An electron in a layer with image forces, an electric field and a Robin wall: local-energy bounds

In effective atomic units, H = −½ d²/dz² − 0.25/z + 0.005z acts in the 1D continuum region 0 < z < 10, with ψ = 0 at z = 0 and ∂ψ/∂z = −0.25ψ at z = 10. The 1/z term is the attraction to an image charge. The electric force is 0.005, towards the left wall. Bound E, the second level, from both sides.

Bounds are rounded outwards (lower ones down, upper ones up). Gaps come from the printed numbers.

Put z = 10x and write ψ = f(x). On 0 < x < 1,
  Hf = [−x f″ − (5 − 10x²)f]/(200x).
The boundary conditions are f(0) = 0 and f′(1) = −(5/2)f(1). Any such f with one simple node and a bounded local energy e = Hf/f is the second eigenfunction of H − e, with eigenvalue 0, so E lies between the extremes of e. The node is put at x = 1/2. For e to stay finite, f needs f″(0) = −5f′(0) and f″(1/2) = 0.

The simplest choice is f = 42x − 105x² − 8x³ + 133x⁴ − 66x⁵ = x(1 − 2x)(42 − 21x − 50x² + 33x³). Then e = (573 + 10x − 375x² − 500x³ + 330x⁴)/(8400 − 4200x − 10000x² + 6600x³), which is least at x = 1 and greatest near x = 0.77, so 0.0475 ≤ E ≤ 0.1094.

Degree 6 allows:
  f = x(1 − 2x)(38 − 19x − 58x² + 59x³ − 16x⁴) = 38x − 95x² − 20x³ + 175x⁴ − 134x⁵ + 32x⁶,
  f′ = 38 − 190x − 60x² + 700x³ − 670x⁴ + 192x⁵,
  f″ = −190 − 120x + 2100x² − 2680x³ + 960x⁴,
  200x·Hf = 595x² − 1620x³ + 855x⁴ − 490x⁵ + 1590x⁶ − 1340x⁷ + 320x⁸,
  e = (119 − 86x − x² − 100x³ + 118x⁴ − 32x⁵)/(1520 − 760x − 2320x² + 2360x³ − 640x⁴).
Expand both polynomials in x^j(1 − x)^(5 − j):
j | numerator | denominator | ratio
0 | 119 | 1520 | 0.0783
1 | 509 | 6840 | 0.0744
2 | 845 | 9840 | 0.0859
3 | 571 | 6040 | 0.0945
4 | 166 | 1680 | 0.0988
5 | 18 | 160 | 0.1125
The denominators are positive, so f has no other zero and e is a weighted mean of the ratios. Rows 1 and 5 prove 0.0744 ≤ E ≤ 0.1125.

The next level is Δ ≈ 0.184 higher. Polynomials that share a numerical solution's node, near x = 0.4774, are fitted to flatten e about its energy. Checked exactly, they give:
degree | lower | upper | gap/Δ | seconds
7 | 0.0899 | 0.0945 | 0.025 | 0.01
9 | 0.091963 | 0.092036 | 4.0e-4 | 0.02
11 | 0.09199755 | 0.09199830 | 4.1e-6 | 0.03
13 | 0.091997923 | 0.091997952 | 1.6e-7 | 0.04

At E ≈ 0.09200 the eigenfunction's series begins x − 2.5x² − 0.983x³ + 5.08x⁴ − 1.61x⁵, and f/38 begins x − 2.5x² − 0.526x³ + 4.61x⁴ − 3.53x⁵. The printed f of degree 6 has ⟨z⟩ ≈ 6.061, against 6.194 for the eigenfunction (both uncertified). Its bounds are 0.21 Δ apart, while its mean energy is only 0.0011 Δ below E (from unrounded values). With the node held at 1/2, the fit of degree 13 gives only 0.074 ≤ E ≤ 0.103, a gap of 0.16 Δ.

Local-energy bounds on the same level as the outer wall moves:
outer wall's z | lower | upper
7 | 0.17800 | 0.17801
9 | 0.10952 | 0.10953
10 | 0.09199 | 0.09200
13 | 0.06755 | 0.06756